Weighted clusters for a Kitaev–Heisenberg–Γ-type model on a three-coordinated tetragonal net, K = (−1, −1), J = 0.2, Γ = 0.2

Spins 1/2 with Pauli matrices σ = (X, Y, Z) sit on an infinite three-coordinated tetragonal net. Its 3D cell has eight sites (A1 to A8), and A7(−1,0,0) is A7 shifted by (−1,0,0) cells. Each cell's twelve bonds form two symmetry classes:
class 1, K₁ = −1: x-bonds A1–A4, A2–A3, A5–A8, A6–A7 (making dimers)
class 2, K₂ = −1: y-bonds A1–A7(−1,0,0), A2–A8(−1,0,1), A3–A4(0,1,1), A5–A6(0,1,0); z-bonds A1–A2, A3–A5, A4–A6, A7–A8 (making chains)
H = Σ K σᵞᵢσᵞⱼ + J Σ σᵢ·σⱼ + Γ Σ (σᵅᵢσᵝⱼ + σᵝᵢσᵅⱼ) counts each bond once, with J = 0.2 and Γ = 0.2. Here γ is the bond's own axis, and α and β are the other two. Bound the ground-state energy per site, e.

Bounds are rounded outwards (lower ones down, upper ones up). Gaps and percentages come from the printed numbers.

Let k₁, k₂ be the means of ⟨σᵞσᵞ⟩ over each class, c₁, c₂ those of ⟨σ·σ⟩ over each class and g₁, g₂ those of ⟨σᵅσᵝ + σᵝσᵅ⟩ over each class. Then e = −0.5 k₁ − k₂ + 0.1 c₁ + 0.2 c₂ + 0.1 g₁ + 0.2 g₂. A symmetry that permutes the bonds' axes permutes X, Y and Z with them, by a rotation that includes time reversal if the permutation is odd. One bond is diagonal in Bell states, with levels 0.4, 1.2, −1.2, −0.4. Term by term, e ≥ −(3/2) × 1.2 = −1.8000.

Any state bounds e from above. These repeat a unit along the given cell vectors, perhaps with commuting or disjoint gates on top, so that interval arithmetic can evaluate them on the infinite lattice.
optimized unit | repeated by | e ≤
eight unentangled spins | (1,0,0) (0,1,0) (0,0,1) | −0.6178
eight spins with 12 commuting gates exp(−iθSᶻSᶻ), one a bond, in local axes | (1,0,0) (0,1,0) (0,0,1) | −0.7914
one 16-site cluster | (1,0,0) (1,−1,−2) (0,1,0) | −0.7869
one 16-site cluster joined by two 4-site, two 3-site and one 2-site gate | (1,0,0) (1,−1,−2) (0,1,0) | −0.8215

For Anderson's cluster bound, spread one cell's total couplings, −4 for k₁, −8 for k₂, 0.8 for c₁, 1.6 for c₂, 0.8 for g₁ and 1.6 for g₂, over the matching terms in a cluster, to make an operator W. Averaged over its symmetry copies, ⟨W⟩ = 8e in the ground state, so e ≥ λ/8 for its lowest eigenvalue λ. The weights can be tuned, and other terms added with weights that cancel over equivalent places, since neither changes that average. These are four of 26 clusters tried with tuned weights, each the best trade-off of bound and simplicity in its size range, except III, picked as a weaker contrast:
I, a class-2 bond with its four neighbours: A1, A7(−1,0,0), A4, A6(−1,0,0), A2, A8(−1,0,0)
II, A1 with its three neighbours and four further sites: A1, A4, A2, A7(−1,0,0), A3, A6(−1,0,0), A8(−1,0,0), A8(−1,0,1)
III, an octagon: A1, A2, A3, A5, A8, A7, A6, A4
IV, A1 with its three neighbours and six further sites: A1, A4, A2, A7(−1,0,0), A3, A6(−1,0,0), A6, A3(0,−1,−1), A8(−1,0,0), A8(−1,0,1)

The table has certified lower bounds on e, with the number of free weights in brackets. The gap is from a row's best bound to the best trial state's energy, relative to that energy's magnitude, 0.8215.
cluster | sites | bonds by class | equal weights | tuned weights | added pair terms | gap | seconds
I | 6 | 2+3 | −1.0610 | −1.0204 (3) | −1.0048 (28) | 22% | 0.6
II | 8 | 3+4 | −1.0332 | −0.9905 (6) | −0.9677 (68) | 18% | 8
III | 8 | 4+4 | −1.2567 | none free | −1.2555 (2) | 53% | 0.2
IV | 10 | 3+6 | −1.0110 | −0.9628 (9) | not run | 17% | 6
On IV, tuned weights close 25% of the gap from −1.0110. The 6 sites of I beat the 8 of III by 0.2507.

Number the sites of IV from 1 to 10. Each row's terms share its weight evenly.
for | terms | equal weight | mean in a ground state of that W | tuned weight
k₁ | 1–2 | −4/3 | 0.440 | −2.46
k₁ | 3–5, 4–6 | −8/3 | 0.608 | −1.54
k₂ | 1–3, 1–4 | −8/3 | 0.440 | −4.93
k₂ | 2–7, 2–8 | −8/3 | 0.608 | −1.53
k₂ | 3–10, 4–9 | −8/3 | 0.608 | −1.54
c₁ | 1–2 | 4/15 | 0.429 | 0.55
c₁ | 3–5, 4–6 | 8/15 | 0.393 | 0.25
c₂ | 1–3, 1–4 | 8/15 | 0.429 | 1.09
c₂ | 2–7, 2–8 | 8/15 | 0.393 | 0.26
c₂ | 3–10, 4–9 | 8/15 | 0.393 | 0.25
g₁ | 1–2 | 4/15 | −0.824 | 0.46
g₁ | 3–5, 4–6 | 8/15 | −1.108 | 0.34
g₂ | 1–3, 1–4 | 8/15 | −0.824 | 0.92
g₂ | 2–7, 2–8 | 8/15 | −1.108 | 0.34
g₂ | 3–10, 4–9 | 8/15 | −1.108 | 0.34
Equal weights let k₂ be 0.440 on 1–3 but 0.608 on the equivalent 2–7. Tuning gives these two terms the weights −2.5 and −0.77, and both means become 0.534 in a mixture of the tuned W's lowest states. With these rounded weights, interval Cholesky factorization proves W ≥ −7.7033, so e ≥ −0.9630. The table's −0.9628 comes from a separate certificate, with the weights tuned to seven decimals.

The best lower bound is the table's entry for IV with tuned weights, whose certificate isn't printed. So −0.9628 ≤ e ≤ −0.8215, which is 0.2037 to 0.3450 below the unentangled state's −0.6178. Diagonalizing 16 sites with periods (1,1,0) (1,−1,−1) (0,0,1) gives an uncertified −0.8451.
uncertified mean | optimum of cluster IV | best trial state | difference × coefficient in e
k₁ | 0.5335 | 0.4368 | 0.0484
k₂ | 0.5335 | 0.4830 | 0.0505
c₁ | 0.4176 | 0.3656 | −0.0052
c₂ | 0.4182 | 0.2673 | −0.0302
g₁ | −0.9590 | −1.1758 | −0.0217
g₂ | −0.9596 | −0.4633 | 0.0993
The last column adds up to 0.1411, which differs from cluster IV's gap of 0.1413 owing to rounding.

Retuning cluster II, without added terms, at other values of Γ gives these bounds, beside some of its uncertified means:
Γ | e ≥ | g₁ | g₂
−0.4 | −1.3138 | 1.06 | 1.02
−0.2 | −1.0089 | 1.01 | 0.99
0 | −0.7459 | −0.0004 | 0.0001
0.4 | −1.2960 | −1.13 | −0.99
0.6 | −1.6089 | −1.13 | −1.01
1 | −2.2442 | −1.12 | −1.04
Used as a trial state at another Γ, the original ground state has energy e + (0.5 g₁ + g₂)(Γ − 0.2), which can't be below that row's bound. Since e ≤ −0.8215, Γ = 1 gives 0.5 g₁ + g₂ ≥ (−2.2442 + 0.8215)/0.8 ≥ −1.779 and Γ = 0 gives 0.5 g₁ + g₂ ≤ (−0.7459 + 0.8215)/(−0.2) ≤ −0.378.